Bounds on the charge dispersion of a superconducting island with Josephson energy −8 cos φ − cos 2φ

A superconducting island has H = 4(n − g)² + V in units of its charging energy e²/2C, with V = −8 cos φ − cos 2φ. The phase φ has period 2π, and n = −i d/dφ counts Cooper pairs, with no cut-off. The offset charge is g. V has a local minimum of −9.00 at φ = 0; a local maximum of 7.00 at φ = π. Bound the charge dispersion, Δ, which is the ground energy at g = ½ minus that at g = 0.

Bounds, including derived ones, are rounded outwards (lower ones down, upper ones up). Percentages and the relative width of Δ's interval come from the printed numbers.

Gauging g away makes ψ periodic at g = 0 and antiperiodic at g = ½. Let E₀ be the lowest periodic level, and E₊ and E₋ the lowest even and odd antiperiodic ones, so that Δ = min(E₊, E₋) − E₀. In z = cos φ, V = −2z² − 8z + 1. Each of these states has the sign of a known function G, so μₜ = ∫zᵗ Gψ dφ are moments of a positive measure (Handy and Bessis). Write (H − E)Gh = GR, with primes for d/dz. Then ∫GRψ = 0 for h = zᵗ is their recursion, and their Hankel minors are nonnegative.
For E₀, with G = 1 and μ₀ = 1:
  R = (4z² − 4)h″ + 4zh′ + (−2z² − 8z + 1 − E)h
  −2μₜ₊₂ − 8μₜ₊₁ + [(4t² + 1) − E]μₜ − 4t(t − 1)μₜ₋₂ = 0
  μ₂ = 0.5 − 0.5E − 4μ₁
  μ₃ = −2 + 2E + 18.5μ₁ − 0.5Eμ₁
  μ₄ = 8.25 − 12.5E + 0.25E² − 108μ₁ + 4Eμ₁
  μ₂ − μ₁² = 0.5 − 0.5E − 4μ₁ − μ₁² ≥ 0
For E₊, with G = cos(φ/2) and μ₀ = 1:
  R = (4z² − 4)h″ + (8z − 4)h′ + (−2z² − 8z + 2 − E)h
  −2μₜ₊₂ − 8μₜ₊₁ + [2(2t² + 2t + 1) − E]μₜ − 4tμₜ₋₁ − 4t(t − 1)μₜ₋₂ = 0
  μ₂ = 1 − 0.5E − 4μ₁
  μ₃ = −6 + 2E + 21μ₁ − 0.5Eμ₁
  μ₄ = 33 − 15E + 0.25E² − 140μ₁ + 4Eμ₁
  μ₂ − μ₁² = 1 − 0.5E − 4μ₁ − μ₁² ≥ 0
For E₋, with G = sin(φ/2) and μ₀ = 1:
  R = (4z² − 4)h″ + (8z + 4)h′ + (−2z² − 8z + 2 − E)h
  −2μₜ₊₂ − 8μₜ₊₁ + [2(2t² + 2t + 1) − E]μₜ + 4tμₜ₋₁ − 4t(t − 1)μₜ₋₂ = 0
  μ₂ = 1 − 0.5E − 4μ₁
  μ₃ = −2 + 2E + 21μ₁ − 0.5Eμ₁
  μ₄ = 17 − 15E + 0.25E² − 132μ₁ + 4Eμ₁
  μ₂ − μ₁² = 1 − 0.5E − 4μ₁ − μ₁² ≥ 0

An h with R > 0 contradicts this, and so excludes E. For G = 1 and E = −4.628,
  h = z⁶ + 100z⁵ + 600z⁴ + 2660z³ + 8670z² + 16900z + 12350
  h′ = 6z⁵ + 500z⁴ + 2400z³ + 7980z² + 17340z + 16900
  h″ = 30z⁴ + 2000z³ + 7200z² + 15960z + 17340
  R = −2z⁸ − 208z⁷ − 1850.372z⁶ + 442.8z⁵ + 3036.8z⁴ − 429.52z³ − 1185.24z² + 73.2z + 145.8
R is positive for −1 < z < 1, with minimum 1.8 at z ≈ 0.549. As h > 0 too, the local energy E + R/h exceeds E, and E₀ > −4.628 (Barta).
For G = 1 and E = −4.623,
  h = −z⁶ − 100z⁵ − 500z⁴ − 2260z³ − 7400z² − 14430z − 10510
  h′ = −6z⁵ − 500z⁴ − 2000z³ − 6780z² − 14800z − 14430
  h″ = −30z⁴ − 2000z³ − 6000z² − 13560z − 14800
  R = 2z⁸ + 208z⁷ + 1650.377z⁶ − 2042.3z⁵ − 1811.5z⁴ + 1992.02z³ + 449.8z² − 539.89z + 102.27
R is positive for −1 < z < 1, with minimum 6.6 at z ≈ 0.965. Here h < 0, so the local energy E + R/h is below E, and E₀ < −4.623.
For G = cos(φ/2) and E = −4.611,
  h = z⁶ + 100z⁵ + 700z⁴ + 3500z³ + 13300z² + 32700z + 35930
  h′ = 6z⁵ + 500z⁴ + 2800z³ + 10500z² + 26600z + 32700
  h″ = 30z⁴ + 2000z³ + 8400z² + 21000z + 26600
  R = −2z⁸ − 208z⁷ − 2025.389z⁶ + 37.1z⁵ + 3907.7z⁴ + 138.5z³ − 1933.7z² − 60.3z + 333.23
R is positive for −1 < z < 1, with minimum 37 at z ≈ 0.569. Also h > 0, so E₊ > −4.611.
For G = cos(φ/2) and E = −4.606,
  h = −z⁶ − 100z⁵ − 700z⁴ − 3500z³ − 13300z² − 32700z − 35900
  h′ = −6z⁵ − 500z⁴ − 2800z³ − 10500z² − 26600z − 32700
  h″ = −30z⁴ − 2000z³ − 8400z² − 21000z − 26600
  R = 2z⁸ + 208z⁷ + 2025.394z⁶ − 36.6z⁵ − 3904.2z⁴ − 121z³ + 1940.2z² − 16.2z + 44.6
R is positive for −1 < z < 1, with minimum 45 at z ≈ 0.00418. Here h < 0, so the local energy E + R/h is below E, and E₊ < −4.606.
Together these prove 0.012 < E₊ − E₀ < 0.022. The table has the best bounds found as more moments are used, each with an exactly checked h. Diagonalization guides the search for E.

moments up to | E₀ | E₊ | E₋ | Δ | seconds
z⁴ | [−5.4, −3.5] | [−4.91, −4.0] | [1.2, 3.6] | ≤ 1.4 | 0.09
z⁶ | [−4.643, −4.608] | [−4.6129, −4.602] | [2.650, 2.692] | ≤ 0.041 | 0.1
z⁸ | [−4.62556, −4.62532] | [−4.608477, −4.608419] | [2.67443, 2.67469] | [0.016843, 0.017141] | 0.1
z¹⁰ | [−4.62544092, −4.62544011] | [−4.60845157, −4.60845140] | [2.67457411, 2.67457487] | [0.01698854, 0.01698952] | 0.2

The last interval for Δ has a width of 5.8×10⁻⁵ times its midpoint. At g = ½ the ground state is even about φ = 0 in this gauge, and the first excitation energy lies in [7.28302551, 7.28302644].

The same method gives Δ as the capacitance is scaled, with V and the unit of energy kept. The semiclassical estimate is 2ω exp(−S)/√(eπ), where ω is a well's harmonic quantum and S the action under the barrier at ω/2 above the minimum.

factor | Δ | ω | S | estimate | against the nearer bound
0.5 | [0.224209, 0.224258] | 13.86 | 3.247 | 0.369 | 65% above
1 | [0.01698854, 0.01698952] | 9.798 | 5.637 | 0.0239 | 41% above
2 | [0.000433293, 0.000433333] | 6.928 | 9.062 | 5.50×10⁻⁴ | 27% above
3 | [0.00002607728, 0.00002607760] | 5.657 | 11.713 | 3.17×10⁻⁵ | 22% above